The transverse-field Ising model on an octahedron, at Γ = 1

With Pauli matrices on 6 sites, H = C − Γ Σ Xᵢ and C = Σ J ZᵢZⱼ over 12 bonds:
J = −1 on 1–2, 1–3, 1–4, 1–5, 2–3, 2–5, 2–6, 3–4, 3–6, 4–5, 4–6, 5–6
Bound the lowest energy E₀.

Bounds are rounded outwards (lower ones down, upper ones up), and the values g(b) are rounded down before they are summed. Errors come from the printed bounds.

C is least, −12, in 2 configurations, such as all up. So −12 − 6×1 = −18 ≤ E₀ ≤ −12. Give each site half of its bonds' energy, of size at most ½Σ|J|. Xᵢ anticommutes with that, so E₀ ≥ −6×√(1² + 2²) ≥ −13.417.

No off-diagonal element is positive, so E₀ ≥ min Hψ/ψ over configurations, for any ψ > 0 (Barta). Take ψ = r^(C/2) with r = 0.63. If flipping site i raises C by 2bᵢ, then Hψ/ψ = Σ g(bᵢ) with g(b) = −b/2 − 0.63ᵇ, which is at least −2.158 at b = 4, −1.397 at 2, −1 at 0, −1.52 at −2, −4.349 at −4. The worst configuration at each value of C:
C | configurations | down spins of the worst | Hψ/ψ
−12 | 2 | {} | 6g(4) ≥ −12.948
−4 | 12 | {1} | g(4) + 4g(2) + g(−4) ≥ −12.095
0 | 32 | {1,2} | 2g(2) + 2g(0) + 2g(−2) ≥ −7.834
4 | 18 | {2,4} | 4g(0) + 2g(−4) ≥ −12.698
So Barta's bound is E₀ ≥ −12.948.

The eigenvector certifies −12.75867 ≤ E₀ ≤ −12.75866. It has mean X ≈ 0.26, and weight ≈ 0.91 on the 2 minima of C. Optimized Barta and Rayleigh bounds, with sizes counted after symmetry, and errors from that upper end relative to the 0.75866 that it gains below −12:
  log ψ ∝ C (1 parameter): −12.929 (22%) and −12.693 (8.7%)
  + ZᵢZⱼ at distance 2 (2 parameters): −12.822 (8.3%) and −12.721 (5.0%)
  + any function of each bᵢ (4 parameters): −12.7614 (0.36%) and −12.75806 (0.079%)
Minimizing ⟨H⟩ subject only to ⟨O†O⟩ ≥ 0 needs no enumeration. It gives −12.907 (20%; 7 moments) with O spanned by 1 and single Paulis, −12.907 (20%; 11 moments) with bond ZZ too and −12.7637 (0.66%; 36 moments) with all bond strings.

The two simple lower bounds at other fields, each retuned:
Γ | anticommutation ≥ | r | Barta ≥ | E₀ ≤
0.25 | −12.10 | 0.43 | −12.06 | −12.04
3 | −21.64 | 0.831 | −20.59 | −19.67
10 | −61.19 | 0.949 | −60.67 | −60.33